Density-matrix bounds for tetrafluoroethylene (C₂F₄) as it twists about C1–C2, (6e, 5o)

The model geometry is planar D2h, with these bond lengths in Å: C1–F1, C1–F2, C2–F3, C2–F4 1.32; C1–C2 1.33. Angle: F1–C1–C2 124°. From there the two halves turn rigidly about C1–C2, until the dihedral F1–C1–C2–F3 is θ = 180°, 160°, 140°, 125°, 110°, 100° and 90°. At each point H is the Coulomb Hamiltonian of 6 electrons in the 5 natural orbitals of a ¹A CASSCF/6-31G solution, with 21 inner orbitals (6 a, 6 b₁, 4 b₂, 5 b₃) kept full. This finite model is defined by its integrals in double precision, and its lower bounds say nothing about the continuum.

Orbitals at 180° (D2 labels; main atomic weights):
1 (b₂): π(C–F); F 2p 90%, C 2p 10%
2 (a): σ(C1–C2); C 2p 57%, C 2s 38%
3 (b₃): mixed π; C 2p 93%
4 (b₂): π*(C1–C2); C 2p 88%, F 2p 9%
5 (b₁): σ*(C1–C2); C 2s 65%, C 2p 27%

E(θ) is H's lowest singlet eigenvalue, in millihartree (mEh) from −473.253 hartree. The correlation energy will mean its depth below the restricted Hartree–Fock solution of H that is reached from Φ, the closed-shell determinant of these orbitals with most weight in that state. How do the lower bounds hold up along this path, and do MP2 or coupled cluster fall below them?

Energy bounds are rounded outwards (lower ones down, upper ones up), and MP2, CCSD and CCSD(T) energies towards E. The bounds' gaps, and the percentages that follow, come from the printed numbers, and are rounded up where marked ≤.

⟨H⟩ is linear in the one- and two-electron density matrices (the moments), so its minimum under conditions that every state obeys is a lower bound, here certified in interval arithmetic. The minimizing moments are called the optimum. With annihilators a, occupations n = a†a and their total N, ⟨B†B⟩ ≥ 0 for any linear combination B of monomials aa (D), a†a† (Q) or a†a (G). For aaa (T1) or a†aa (T2), the three-electron terms cancel in ⟨B†B + BB†⟩ ≥ 0. The moments are spin-invariant, and obey the sum rules ⟨X(N − 6)⟩ = ⟨XS_z⟩ = 0 for X = 1 or a†a.

Full CI gives the trial state Ψ (¹A), which is numerically exact, so the gaps below are the lower bounds' own slack.
θ | natural occupations | weight of Φ | correlation energy | E ≤
180° | 2.00 1.98 1.91 0.09 0.02 | 0.95 | 65.6 | −65.459
160° | 2.00 1.98 1.91 0.09 0.02 | 0.94 | 66.3 | −57.467
140° | 2.00 1.98 1.89 0.11 0.02 | 0.94 | 68.5 | −33.792
125° | 2.00 1.98 1.86 0.14 0.02 | 0.92 | 72.2 | −6.656
110° | 2.00 1.98 1.76 0.24 0.02 | 0.87 | 80.0 | 26.026
100° | 2.00 1.98 1.54 0.46 0.02 | 0.76 | 93.8 | 46.612
90° | 2.00 1.98 1.00 1.00 0.02 | 0.50 | 133 | 56.199

Lower bounds, with each gap as a share of the correlation energy:
θ | DQ | DQG | DQG+T1 | DQG+T1+T2
180° | −173.9 (165%) | −67.136 (2.6%) | −65.896 (0.67%) | −65.465 (0.0091%)
160° | −165.0 (162%) | −59.179 (2.6%) | −57.897 (0.65%) | −57.473 (0.0090%)
140° | −137.9 (152%) | −35.618 (2.7%) | −34.199 (0.59%) | −33.798 (0.0088%)
125° | −106.1 (138%) | −8.640 (2.7%) | −7.032 (0.52%) | −6.662 (0.0083%)
110° | −64.5 (113%) | 23.93 (2.6%) | 25.705 (0.40%) | 26.021 (0.0063%)
100° | −33.3 (85%) | 44.34 (2.4%) | 46.380 (0.25%) | 46.609 (0.0032%)
90° | −16.4 (55%) | 54.07 (1.6%) | 56.027 (0.13%) | 56.197 (≤ 0.0016%)
mean seconds | 0.02 | 0.04 | 0.06 | 0.1

Next is the DQG optimum, uncertified. An eigenvalue is the least value of a condition's mean square over B with coefficients of norm 1 (– if above −10⁻⁵).
θ | DQG gap | largest difference from Ψ's occupations | T1 eigenvalue | T2 eigenvalue | gap closed by T1
180° | 1.677 | 0.0037 | −0.0030 | −0.0056 | 74%
160° | 1.712 | 0.0039 | −0.0031 | −0.0058 | 75%
140° | 1.826 | 0.0044 | −0.0030 | −0.0059 | 78%
125° | 1.984 | 0.0053 | −0.0025 | −0.0053 | 81%
110° | 2.096 | 0.0024 | −0.0021 | −0.0040 | 85%
100° | 2.272 | 0.0038 | −0.0021 | −0.0031 | 90%
90° | 2.129 | 0.0017 | −0.0031 | −0.0052 | 92%

At 180°, Ψ has the leading weights |22200⟩ 0.947, |22020⟩ 0.037, |21111⟩ 0.011 (digits are occupations of that point's natural orbitals, in order). The DQG optimum violates T2, for example on orbitals 2 [σ(C1–C2)], 4 [π*(C1–C2)] and 5 [σ*(C1–C2)]. Take B₁ = a†₂↓a₅↑a₂↑ and B₂ = a†₄↓a₅↑a₄↑ (braces are anticommutators).
rounded mean of | Ψ | DQG
{B₁†, B₁} = n₂↑(1−n₂↓)n₅↑ + (1−n₂↑)n₂↓(1−n₅↑) = n₂↓ − n₂↑n₂↓ + n₂↑n₅↑ − n₂↓n₅↑ | 0.0021 | 0.0024
{B₂†, B₂} = n₄↑(1−n₄↓)n₅↑ + (1−n₄↑)n₄↓(1−n₅↑) | 0.0017 | −0.0005
{B₁†, B₂} = [n₅↑ + (1−n₅↑)]a†₂↑a†₄↓a₄↑a₂↓ = a†₂↑a†₄↓a₄↑a₂↓ | 0.0019 | 0.0028
The last column's −0.0005 for B₂ is already impossible, and the cross term makes it worse. For B = B₁ − B₂, ⟨B†B + BB†⟩ = 0.0024 − 0.0005 − 2×0.0028 = −0.0037, against 0.0000 in Ψ. Alone, this 2×2 block gives E ≥ −67.013, closing 7.3% of the gap.

That optimum also violates T1, for example on orbitals 2 [σ(C1–C2)], 3 [mixed π] and 4 [π*(C1–C2)]. Take B₁ = a₄↑a₃↑a₂↓ and B₂ = a₄↓a₃↑a₂↑.
rounded mean of | Ψ | DQG
{B₁†, B₁} = n₂↓n₃↑n₄↑ + (1−n₂↓)(1−n₃↑)(1−n₄↑) = 1 − n₂↓ − n₃↑ − n₄↑ + n₂↓n₃↑ + n₂↓n₄↑ + n₃↑n₄↑ | 0.0023 | 0.0025
{B₂†, B₂} = n₂↑n₃↑n₄↓ + (1−n₂↑)(1−n₃↑)(1−n₄↓) | 0.0019 | −0.0004
{B₁†, B₂} = [n₃↑ + (1−n₃↑)]a†₂↓a†₄↑a₄↓a₂↑ = a†₂↓a†₄↑a₄↓a₂↑ | 0.0019 | 0.0028
The last column's −0.0004 for B₂ is already impossible, and the cross term makes it worse. For B = B₁ − B₂, ⟨B†B + BB†⟩ = 0.0025 − 0.0004 − 2×0.0028 = −0.0035, against 0.0004 in Ψ. Alone, this 2×2 block gives E ≥ −67.029, closing 6.4% of the gap.

At 100°, where the DQG gap is largest in mEh, Ψ has the leading weights |22200⟩ 0.762, |22020⟩ 0.223, |21111⟩ 0.0098. The DQG optimum violates T2, for example on orbitals 2 [σ(C1–C2)], 3 [mixed], 4 [π*(C–F)] and 5 [σ*(C1–C2)]. Take B₁ = a†₂↓a₄↑a₂↑ and B₂ = a†₃↓a₅↑a₂↑.
rounded mean of | Ψ | DQG
{B₁†, B₁} = n₂↑(1−n₂↓)n₄↑ + (1−n₂↑)n₂↓(1−n₄↑) = n₂↓ − n₂↑n₂↓ + n₂↑n₄↑ − n₂↓n₄↑ | 0.0047 | 0.0042
{B₂†, B₂} = n₂↑(1−n₃↓)n₅↑ + (1−n₂↑)n₃↓(1−n₅↑) | 0.0004 | −0.0002
{B₁†, B₂} = −[n₂↑ + (1−n₂↑)]a†₃↓a†₄↑a₅↑a₂↓ = −a†₃↓a†₄↑a₅↑a₂↓ | 0.0014 | 0.0021
The last column's −0.0002 for B₂ is already impossible, and the cross term makes it worse. For B = B₁ − 2B₂, ⟨B†B + BB†⟩ = 0.0042 − 4×0.0002 − 4×0.0021 = −0.0050, against 0.0007 in Ψ. Alone, this 2×2 block gives E ≥ 44.830, closing 22% of the gap.

That optimum also violates T1, for example on orbitals 2 [σ(C1–C2)], 3 [mixed], 4 [π*(C–F)] and 5 [σ*(C1–C2)]. Take B₁ = a₄↑a₃↓a₂↑ and B₂ = a₅↑a₂↓a₂↑.
rounded mean of | Ψ | DQG
{B₁†, B₁} = n₂↑n₃↓n₄↑ + (1−n₂↑)(1−n₃↓)(1−n₄↑) = 1 − n₂↑ − n₃↓ − n₄↑ + n₂↑n₃↓ + n₂↑n₄↑ + n₃↓n₄↑ | 0.0050 | 0.0052
{B₂†, B₂} = n₂↑n₂↓n₅↑ + (1−n₂↑)(1−n₂↓)(1−n₅↑) | 0.0004 | 0.0000
{B₁†, B₂} = [n₂↑ + (1−n₂↑)]a†₃↓a†₄↑a₅↑a₂↓ = a†₃↓a†₄↑a₅↑a₂↓ | −0.0014 | −0.0021
In the last column B₂ has a mean square of about zero, which by Cauchy–Schwarz leaves no room for such a cross term. For B = B₁ + 2B₂, ⟨B†B + BB†⟩ = 0.0052 + 4×0.0000 − 4×0.0021 = −0.0032, against 0.0010 in Ψ. Alone, this 2×2 block gives E ≥ 44.714, closing 16% of the gap.

At 90°, Ψ has the leading weights |22200⟩ 0.495, |22020⟩ 0.492, |21111⟩ 0.0088. The DQG optimum violates T2, for example on orbitals 2 [σ(C1–C2)], 3, 4 [π*(C–F)] and 5 [σ*(C1–C2)]. Take B₁ = a†₃↓a₅↓a₅↑, B₂ = a†₃↓a₂↓a₂↑ and B₃ = a†₄↑a₅↑a₂↑.
rounded mean of | Ψ | DQG
{B₁†, B₁} = (1−n₃↓)n₅↑n₅↓ + n₃↓(1−n₅↑)(1−n₅↓) = n₃↓ − n₃↓n₅↑ − n₃↓n₅↓ + n₅↑n₅↓ | 0.4975 | 0.4994
{B₂†, B₂} = n₂↑n₂↓(1−n₃↓) + (1−n₂↑)(1−n₂↓)n₃↓ | 0.4936 | 0.4955
{B₃†, B₃} = n₂↑(1−n₄↑)n₅↑ + (1−n₂↑)n₄↑(1−n₅↑) | 0.0059 | 0.0032
{B₁†, B₂} = [(1−n₃↓) + n₃↓]a†₅↑a†₅↓a₂↓a₂↑ = a†₅↑a†₅↓a₂↓a₂↑ | −0.0629 | −0.0745
{B₁†, B₃} = −[n₅↑ + (1−n₅↑)]a†₄↑a†₅↓a₃↓a₂↑ = −a†₄↑a†₅↓a₃↓a₂↑ | −0.0404 | −0.0389
{B₂†, B₃} = [n₂↑ + (1−n₂↑)]a†₂↓a†₄↑a₅↑a₃↓ = a†₂↓a†₄↑a₅↑a₃↓ | 0.0403 | 0.0388
For B = B₁ − B₂ + 11B₃, the last column gives ⟨B†B + BB†⟩ = 0.4994 + 0.4955 + 121×0.0032 + 2×0.0745 − 22×0.0389 − 22×0.0388 = −0.1783, against 0.0554 in Ψ. Alone, this 3×3 block, the better of two tried, gives E ≥ 55.270, closing 56% of the gap.

MP2, CCSD (iterated from the CISD amplitudes) and CCSD(T) are floating-point values for the same H, on the restricted Hartree–Fock solution that Φ relaxes to. A value below a lower bound is marked with the first rung that shows it. Unmarked values lie above E.
θ | HOMO–LUMO gap (hartree) | MP2 | CCSD | CCSD(T)
180° | 0.67 | −48.3 | −65.25 | −65.272
160° | 0.66 | −39.8 | −57.25 | −57.277
140° | 0.62 | −14.0 | −33.56 | −33.59
125° | 0.56 | 16.8 | −6.40 | −6.45
110° | 0.47 | 58.4 | 26.32 | 26.23
100° | 0.40 | 95.3 | 46.88 | 46.683
90° | 0.32 | 144.6 | 55.99 < DQG+T1 | 55.18 < DQG+T1
CCSD is below this H's exact energy at 90°, by at least 56.197 − 55.99 = 0.207 mEh (0.16% of the correlation energy). CCSD(T) is below this H's exact energy at 90°, by at least 56.197 − 55.18 = 1.017 mEh (0.76% of the correlation energy).

One point's lower bound and another's upper bound enclose E(90°) − E(180°), which the trial energies put at 121.658.
conditions | at least | at most | width over that
DQG | 54.07 − (−65.459) = 119.529 | 56.199 − (−67.136) = 123.335 | 3.1%
DQG+T1 | 56.027 − (−65.459) = 121.486 | 56.199 − (−65.896) = 122.095 | 0.50%
DQG+T1+T2 | 56.197 − (−65.459) = 121.656 | 56.199 − (−65.465) = 121.664 | 0.0066%
DQG proves that 180° is the lowest of these points in this orbital space, whereas DQ cannot rule out 160°, 140° or 125°.